Density-matrix conditions for a seven-site cluster with seven bonds in the Hubbard model

The seven sites have one orbital each, and the seven bonds are 1–2–3–4, 1–5, 3–5, 3–6 and 3–7. The Hamiltonian is H = −t Σ hᵢⱼ + U Σ nᵢ↑nᵢ↓, where hᵢⱼ = Σσ (c†ᵢσ cⱼσ + h.c.) hops along a bond. Here t = 1 and U = 4, so energies are in units of t.

We bound E₀, the lowest energy of this finite lattice model with seven electrons and any spin, by minimizing ⟨H⟩ under conditions that every two-electron density matrix obeys. The dual solutions are verified in interval arithmetic.

Bounds are rounded outwards (lower ones down, upper ones up). Gaps, gains and their percentages come from the printed numbers.

The one-electron levels are ±2.449, ±1 and 0 (three times), so seven free electrons leave an open shell, with three in the three orbitals at 0. The best determinant found, with Sᶻ = 3/2, gives E₀ ≤ −3.024 and a Lanczos vector of spin 3/2 over 1225 determinants gives E₀ ≤ −3.394, a correlation energy of 0.370.

Averaged over spin rotations and the 12 permutations of the sites that preserve H, the one- and two-electron density matrices have 159 distinct entries, which fix ⟨H⟩ and are tied by ⟨Σnᵢ⟩ = 7 and ⟨c†c(Σnᵢ − 7)⟩ = 0. Condition D asks for ⟨A†A⟩ ≥ 0 for every combination A of products cc, which gives blocks of 28 singlet and 21 triplet pairs. Alone, it lets all 21 electron pairs take the ground state of two electrons with the one-body terms divided by 6. That energy is at least −0.6551 for a singlet and −0.5750 for a triplet, so E₀ ≥ 21×(−0.6551) = −13.7571. This puts 5.92 electrons in one orbital.

Q does the same for c†c†, and G for c†c less a constant, with 49 charge and 49 spin operators. T1 and T2 ask for ⟨A†A + AA†⟩ ≥ 0 with A made of ccc or of c†cc, in which three-electron terms cancel; T2 has 343 spin-½ and 147 spin-3/2 operators. Symmetry splits the blocks further.

conditions | largest block | seconds | E₀ ≥ | gap/correlation energy
DQ | 17 | 0.07 | −4.435 | 281%
DG | 27 | 0.1 | −3.672 | 75%
DQG | 27 | 0.2 | −3.629 | 64%
DQG + T1 | 50 | 0.3 | −3.506 | 30%
DQG + T2 terms within a bond | 29 | 0.2 | −3.629 | 64%
DQG + T2 terms on any two sites | 71 | 0.3 | −3.534 | 38%
DQG + T1 + T2 | 155 | 1.8 | −3.449 | 15%
DQG at Sᶻ = ½, without the spin average | 53 | 0.7 | −3.590 | 53%

The optima found violate the missing conditions by these lowest eigenvalues, for A with a unit vector of coefficients over distinct products of spin orbitals.

optimum | Q (singlet, triplet) | G (charge, spin) | T1 (spin ½, 3/2) | T2 (spin ½, 3/2)
D | −2.3, −2.3 | −4.8, −15 | −2.4, −2.4 | −15, −15
DQ | imposed | −0.40, −0.30 | −0.20, −0.083 | −0.43, −0.44
DG | −0.067, ≥ 0 | imposed | −0.084, −0.036 | −0.10, −0.045
DQG | imposed | imposed | −0.030, −0.035 | −0.073, −0.049
DQG + T1 | imposed | imposed | imposed | −0.022, −0.016

A most violated T2 operator at the DQG optimum has 0.2%, 83.0% and 16.8% of its weight on one, two and three sites. Of the 0.180 that T1 and T2 gain together, T1 alone brings 68% and T2 within bonds 0%. Taking one block out of DQG lowers its unrounded bound by 0.269 for G's spin block, 0.088 for G's charge block, 0.043 for D's singlets and 0.043 for Q's singlets, and by under 0.001 for D's triplets or Q's triplets. Some of the uncertified optimal moments compare with the symmetry-averaged trial state's as follows.

moment | DQ | DQG | all five | trial state
⟨n₃⟩ | 1.000 | 1.000 | 1.001 | 1.000
⟨n₁↑n₁↓⟩ | 0.066 | 0.086 | 0.093 | 0.094
⟨n₂↑n₂↓⟩ | 0.046 | 0.069 | 0.072 | 0.073
⟨n₃↑n₃↓⟩ | 0.082 | 0.126 | 0.139 | 0.143
⟨n₄↑n₄↓⟩ | 0.036 | 0.044 | 0.046 | 0.047
⟨h₁₂⟩ | 1.090 | 0.951 | 0.946 | 0.946
⟨h₂₃⟩ | 0.482 | 0.587 | 0.573 | 0.557
⟨h₃₄⟩ | 0.895 | 0.827 | 0.823 | 0.830
⟨S₁·S₂⟩ | −0.673 | −0.340 | −0.361 | −0.362
⟨S₂·S₃⟩ | −0.123 | −0.163 | −0.150 | −0.142
⟨S₃·S₄⟩ | −0.485 | −0.277 | −0.262 | −0.253
natural occupation 3 | 1.000 | 1.000 | 1.000 | 1.000
natural occupation 4 | 1.000 | 1.000 | 0.999 | 1.000
natural occupation 5 | 1.000 | 1.000 | 0.999 | 1.000

As the electron number N varies, the first three rungs give these lower bounds.

N | best determinant | trial spin | E₀ ≤ | DQ | DG | DQG | last gap/correlation energy
3 | −4.608 | 1/2 | −4.985 | −5.229 | −5.040 | −5.024 | 10%
4 | −4.549 | 0 | −5.278 | −5.800 | −5.353 | −5.336 | 8.0%
5 | −4.421 | 1/2 | −5.012 | −5.855 | −5.252 | −5.203 | 32%
6 | −3.790 | 0 | −4.246 | −5.453 | −4.821 | −4.740 | 108%
7 | −3.024 | 3/2 | −3.394 | −4.435 | −3.672 | −3.629 | 64%
8 | 0.210 | 0 | −0.246 | −1.453 | −1.359 | −0.740 | 108%
9 | 3.579 | 1/2 | 2.988 | 2.145 | 1.669 | 2.797 | 32%